Spectral gap of a quantum graph with 14 vertices and 14 wires

The wires are FI, HJ of length 1; AB, FG, GL of length 2; AD, BK, EF, EH, HM of length 3; AC, BE, GI, IN of length 4. The Hamiltonian is −d²/dx², with ψ continuous and outgoing slopes that add up to zero at each vertex, so λ₁ = 0. Bound the gap λ₂. How far does it fall when a wire is cut at its midpoint?

Bounds are rounded outwards (lower ones down, upper ones up). Percentages and ratios come from the printed bounds.

Cutting AB, AC, AD, BE, BK, EF, EH, GL, HJ, HM or IN disconnects the graph, so rearrangement compares it only with an interval of the same length 39 (Nicaise): λ₂ ≥ π²/1521 ≥ 0.00648.

From above, take ψ linear on each wire, with A = 10, B = 7, C = 12, D = 11, E = −1, F = −7, G = −8, H = −2, I = −8, J = −2, K = 8, L = −9, M = −2, N = −9.

wire | ℓ | ∫ψ′² | ∫ψ | ∫ψ²
AB | 2 | 9/2 | 17 | 146
AC | 4 | 1 | 44 | 1456/3
AD | 3 | 1/3 | 63/2 | 331
BE | 4 | 16 | 12 | 172/3
BK | 3 | 1/3 | 45/2 | 169
EF | 3 | 12 | −12 | 57
EH | 3 | 1/3 | −9/2 | 7
FG | 2 | 1/2 | −15 | 338/3
FI | 1 | 1 | −15/2 | 169/3
GI | 4 | 0 | −32 | 256
GL | 2 | 1/2 | −17 | 434/3
HJ | 1 | 0 | −2 | 4
HM | 3 | 0 | −6 | 12
IN | 4 | 1/4 | −34 | 868/3
all | 39 | 147/4 | −3 | 6383/3

With its mean removed, λ₂ ≤ (147/4)/(6383/3 − (−3)²/39) = 5733/331880 ≤ 0.01728.

On all such functions, ∫ψ′² − 0.015∫ψ² has the diagonal (1.038, 1.038, 0.23, 0.3183, 0.8667, 1.803, 1.21, 1.632, 1.455, 0.995, 0.3183, 0.49, 0.3183, 0.23) and the off-diagonals −1.0025 for ℓ = 1, −0.505 for ℓ = 2, −0.3408 for ℓ = 3 and −0.26 for ℓ = 4. Of its pivots 1.04, 0.793, 0.145, 0.085, 0.682, 1.63, 1.05, 1.44, 0.519, 0.281, −0.175, 0.147, 0.132, 0.045, one is negative, so these functions' gap exceeds 0.015. The rest of a general ψ vanishes at the vertices, adds its energy without a cross term, and costs at least π²/16. By Cauchy–Schwarz, 1/λ₂ ≤ 1/0.015 + 16/π², so λ₂ ≥ 0.01464. Dividing the wires into equal elements, the same two arguments give:

length | nodes | lower | upper | width/upper | time
1 | 39 | 0.016713 | 0.016742 | 0.17% | 2 ms
1/2 | 78 | 0.0167173 | 0.0167245 | 0.043% | 4 ms
1/4 | 156 | 0.0167183 | 0.0167202 | 0.011% | 20 ms
1/8 | 312 | 0.01671854 | 0.01671903 | 0.0029% | 80 ms

On a wire of length ℓ, a solution of energy k² is fixed by its end values, which allows an exact count. The number of levels below k² is Σ⌊kℓ/π⌋ plus the number of negative Gaussian pivots of the vertex matrix with diagonal Σ cot kℓ and off-diagonals −1/sin kℓ.

Here every kℓ is below π, so only the pivots count.

k | pivots, A to N | count
0.1293 | 7.99, 6.07, 1.08, 0.581, 5.04, 12.5, 8.10, 11.0, 3.86, 2.08, −2.28, 0.999, 0.839, 3.2×10⁻⁵ | 1
0.12931 | 7.99, 6.07, 1.08, 0.580, 5.04, 12.5, 8.10, 11.0, 3.86, 2.08, −2.28, 0.998, 0.839, −0.00050 | 2

The count alone gives 0.0167184 ≤ λ₂ ≤ 0.0167211, and its lower bound is 2.6 times the first one. The elements' best lower and upper bounds are sharper, so in all 0.01671854 ≤ λ₂ ≤ 0.01671903.

A cut only removes a constraint, so it cannot raise λ₂. The same count is repeated for each wire that lies on a loop.

cut | trial ψ at its vertices | new λ₂ ≥ | new λ₂ ≤ | change of midpoint
FG | −7, −8 | 0.015340 | 0.015341 | −8.2%
FI | −7, −8 | 0.013442 | 0.013443 | −20%
GI | −8, −8 | 0.016703 | 0.016704 | −0.09%

Among these, the largest fall is 20%, for FI.